One qubit and three modes with anisotropic, longitudinal and transverse coupling

With Pauli matrices X, Y, Z and untruncated oscillators a, b and c, in units of a's quantum,
H = a†a + b†b + 0.5c†c + [(0.8X − 0.4iY)a† + h.c.] + 0.5Z(b + b†) + 0.5X(c + c†).
Bound the ground energy E from below, by sums of squares and by constraints on the ground state's moments.

Bounds are rounded outwards (lower ones down, upper ones up). Gaps and percentages come from the printed numbers, unless stated otherwise.

H is real and commutes with Z(−1)^(a†a + c†c). A Ritz state with up to 16 quanta gives E ≤ −1.271086, which is S ≈ 1.27 below the uncoupled level at 0. Dropping the squares A†A with A = 0.8X − 0.4iY + a, A†A with A = 0.5Z + b and 0.5A†A with A = X + c leaves −1.55 − 0.64Z, so E ≥ −2.1900, a gap of 0.72 S.

Any other squares A†A may be dropped too, if what remains acts on the qubit alone. Letting A combine a, a†, b, b†, c, c† and qubit operators of the same symmetry gives −1.7131, closing 52% of that gap. Further terms in A, the best pair first, with the runners-up in brackets:
iYb and iYb†: −1.5270, 72% closed (in their place, the pair with Za would reach about −1.5427 and that with iYa −1.5586).
Za and Za†: −1.3547, 91% closed (in their place, the pair with Zc would reach about −1.4106 and that with Xb −1.5233).
Zc and Zc†: −1.3260, 94% closed (in their place, the pair with Xb would reach about −1.3506 and that with Xa −1.3547).

Pruned and rounded, such a certificate is H = R + Σ Qᵢⱼvᵢ†vⱼ, with Q positive semidefinite and given by its lower triangle:
v = (X, iY, a, a†, c, c†, Za, Za†, iYb, iYb†),
Q = [1.188; 0.038, 0.012; 0.659, −0.018, 0.828; 0.146, 0.012, 0.064, 0.036; 0.409, 0.018, −0.034, 0.009, 0.455; 0.091, 0.018, −0.009, 0.034, 0, 0.045; −0.187, −0.026, −0.038, −0.045, −0.042, −0.053, 0.08; 0.183, 0.021, 0.045, 0.038, 0.053, 0.042, −0.064, 0.056; −0.309, 0.01, −0.023, −0.097, −0.017, −0.076, 0.035, −0.037, 0.963; −0.191, −0.01, −0.097, −0.023, −0.076, −0.017, 0.037, −0.035, 0, 0.037].
Expanding reproduces H's terms with oscillators, for example:
Xa: 0.659 + 0.146 − 0.026 + 0.021 = 0.8
iYa: 0.187 + 0.183 + 0.018 + 0.012 = 0.4
Zb: 0.309 + 0.191 = 0.5
Xc: 0.409 + 0.091 = 0.5
a†a: 0.828 + 0.036 + 0.08 + 0.056 = 1
b†b: 0.963 + 0.037 = 1
c†c: 0.455 + 0.045 = 0.5
b: 0.01 − 0.01 = 0
iYc: −0.018 + 0.018 = 0
a²: 0.064 − 0.064 = 0
What remains is R = −1.374, so E ≥ −1.374. This short version closes 89% of the first gap.

Allowing every A that is linear in the oscillators is the same as minimizing ⟨H⟩ over moments of degree 2 with all ⟨A†A⟩ ≥ 0, and gives −1.3259. An eigenstate also has ⟨[H, O]⟩ = 0, which that optimum violates. Of the most violated cases, these four gain most, with shares from unrounded bounds:
[H, Xc] = −0.5 − 0.5Xc + 0.8(Zac − Za†c) + i(Ybc + Yb†c) has the mean 0.13. Imposed alone, it closes 21% of what is left.
[H, Xa] = −0.8 − 0.4Z − Xa + 0.8(Za² − Za†a) + i(Yab + Yb†a) has the mean 0.15. Imposed alone, it closes 15% of what is left.
[H, iYc] = −0.5Z − 0.5iYc − 1.6(Zac + Za†c) + Xbc + Xb†c − Zc² − Zc†c has the mean −0.14. Imposed alone, it closes 1.7% of what is left.
[H, iYa] = −0.4 − 0.8Z − iYa − 1.6(Za² + Za†a) + Xab + Xb†a − Zac − Zc†a has the mean −0.11. Imposed alone, it closes 1.2% of what is left.
A ground state has ⟨O†[H, O]⟩ ≥ 0 as well, since O cannot lower its energy. The cases that limit the fourth moments are
O = a²: ⟨1.6Xa†²a − 0.8iYa†²a + 2a†²a²⟩ ≤ 0.
O = ab: ⟨0.5Za†b†a + 0.8Xa†b†b − 0.4iYa†b†b + 2a†b†ab⟩ ≤ 0.
O = ac: ⟨0.5Xa†c†a + 0.8Xa†c†c − 0.4iYa†c†c + 1.5a†c†ac⟩ ≤ 0.
O = b²: ⟨Zb†²b + 2b†²b²⟩ ≤ 0.
O = bc: ⟨0.5(Xb†c†b + Zb†c†c) + 1.5b†c†bc⟩ ≤ 0.
O = c²: ⟨Xc†²c + c†²c²⟩ ≤ 0.

In the table O runs over the products whose commutator fits the degree, and ⟨Oᵢ†[H, Oⱼ]⟩ is a positive matrix.
constraints | moments | lower bound | gap/S | time
degree 2: squares | 31 | −1.3259 | 0.043 | 10 ms
and [H, O] | 31 | −1.2933 | 0.017 | 10 ms
and O†[H, O] | 31 | −1.2933 | 0.017 | 20 ms
degree 4: squares alone | 219 | −1.3259 | 0.043 | 0.2 s
and O†[H, O] for O = a², ab, ac, b², bc, c² | 219 | −1.2795 | 0.0066 | 0.1 s
and [H, O] | 219 | −1.2724 | 0.0010 | 0.2 s
and O†[H, O] | 219 | −1.271134 | 3.8e-5 | 0.3 s
Squares of degree 4 alone gain nothing, as their quartic terms cannot cancel. The solver's residuals are bounded with the ground state's ‖aᵏψ‖ ≤ 1.2ᵏ, ‖bᵏψ‖ ≤ 0.5ᵏ and ‖cᵏψ‖ ≤ 1, which follow from taking those powers for O. Maximizing ⟨H⟩ under the last row's constraints gives E ≤ −1.257 with no trial state.

With ⟨H⟩ held below the Ritz bound, the sixth row encloses these moments of the equal mixture of ground states:
moment | first row's optimum (uncertified) | proved
⟨Xa⟩ | −0.754 | [−0.71, −0.69]
⟨iYa⟩ | −0.188 | [−0.18, −0.15]
⟨Zb⟩ | −0.131 | [−0.133, −0.125]
⟨Xc⟩ | −0.832 | [−0.79, −0.75]
⟨a²⟩ | 0.528 | [0.48, 0.51]
⟨a†a⟩ | 0.593 | [0.51, 0.54]
⟨b†b⟩ | 0.029 | [0.023, 0.029]
⟨c†c⟩ | 0.742 | [0.64, 0.69]